The ground-state spin of Fe₆ as a sulfide-bridged prismane

All 6 sites are Fe³⁺ (s = 5/2). H = Σ J Sᵢ·Sⱼ over 12 bonds (model values, cm⁻¹):
J = 250 on 1–2, 1–6, 2–3, 3–4, 4–5, 5–6
J = 200 on 1–3, 1–5, 2–4, 2–6, 3–5, 4–6
Without diagonalizing, which total spin from 0 to 15 has the least energy E(S)? M is the total Sᶻ.

Bounds are rounded outwards (lower ones down, upper ones up). Differences and the percentage come from the printed bounds.

Lieb–Mattis fails on the loop 1–2–3–1, with its 3 antiferromagnetic bonds. A best collinear state turns 2, 5 down and frustrates 1–3, 1–6, 3–4, 4–6, for an energy −16875 + 2×5625 = −5625 and |M| = 5. Others tie with it at |M| = 0.

S(A) sums the spins on the sites A, and a ⊗ b → c gives the sizes of two spins and of their sum. In a coupled state Sᵢ acts as gᵢS(A) (projection theorem), with g = 1 at first. Joining A to B adds the energy K times the product S(A)·S(B), where K = Σ J gᵢgⱼ over the bonds between them:
  Align S(1,4) to 5: g = 1/2.
  Align S(2,5) to 5: g = 1/2.
  Align S(3,6) to 5: g = 1/2.
  S(1,4) with S(2,5), 5 ⊗ 5 → 5: product (30 − 30 − 30)/2 = −15, K = 2×250×(1/2)×(1/2) + 2×200×(1/2)×(1/2) = 225, energy −3375; g scales by 1/2 and 1/2.
  S(1,2,4,5) with S(3,6), 5 ⊗ 5 → 0: product (0 − 30 − 30)/2 = −30, K = 4×200×(1/4)×(1/2) + 4×250×(1/4)×(1/2) = 225, energy −6750.
So min E ≤ −3375 − 6750 = −10125, with S = 0. A matrix-product state certifies E(0) ≤ −10137. Any sector with a lower bound above that is out.

Split H − 675M into solvable pieces, whose minima add up to a lower bound. M′ is a piece's own M:
  62.5 S(1,2,3)² − 187.5M′ is least at spin 1/2: 62.5×0.75 − 187.5×(1/2) = −46.875; likewise S(1,2,6)², S(1,5,6)², S(2,3,4)², S(3,4,5)² and S(4,5,6)²
  37.5 S(1,3,5)² − 112.5M′ is least at spin 1/2: 37.5×0.75 − 112.5×(1/2) = −28.125; likewise S(2,4,6)²
Bonds in several pieces get their full J: 2×125 = 250 on 1–2; 125 + 75 = 200 on 1–3 (and bonds equivalent by symmetry). The pieces' fields total 3×187.5 + 112.5 = 675 on every site. Subtract the squares' s(s+1) terms, 11812.5. The sum is −6×46.875 − 2×28.125 − 11812.5 = −12150, so at M = S, E(S) ≥ −12150 + 675S. That reaches −10137 at S ≈ 2.98, and excludes S ≥ 3.

A moment bound minimizes ⟨H⟩ requiring only ⟨O†O⟩ ≥ 0 for spin polynomials O of a given degree (at degree 3, scalars and vectors on connected sites), and that S² acts as S(S+1) in the moments used. Optimality adds two facts about a sector's lowest state: ⟨[H, Sᵢ·Sⱼ×Sₖ]⟩ = 0, and ⟨[O, [H, O]]⟩ ≥ 0 for O = Σ c Sᵢ·Sⱼ. Certified bounds on E(S) (costs are for S = 0), with a dash where one wasn't run:
S | multiplets | degree 1 (3 moments, <0.1 s) ≥ | degree 2 (20, <0.1 s) ≥ | + optimality (20, <0.1 s) ≥ | + degree 3 (91, 2 s) ≥ | trial ≤
0 | 111 | −11813 | −10146 | −10146 | −10138 | −10137
1 | 315 | −11588 | −9921 | −9921 | −9913 | −9912
2 | 475 | −11138 | −9471 | – | – | –
3 | 575 | −10463 | −8796 | – | – | –
The spins not listed are already excluded.

Degree 1 removes none; degree 2 removes S = 1 and 2. E(0) is enclosed to 1 cm⁻¹ (0.0099% of 10137). So the ground state has S = 0. The lowest level of another spin lies between −9913 + 10137 = 224 and −9912 + 10138 = 226 cm⁻¹ higher.

Uncertified, symmetrized ⟨Sᵢ·Sⱼ⟩ at S = 0 in the last relaxation (trial state in brackets), for one bond of each symmetry class: −3.83 (−3.83) on 1–2, −3.66 (−3.66) on 1–3.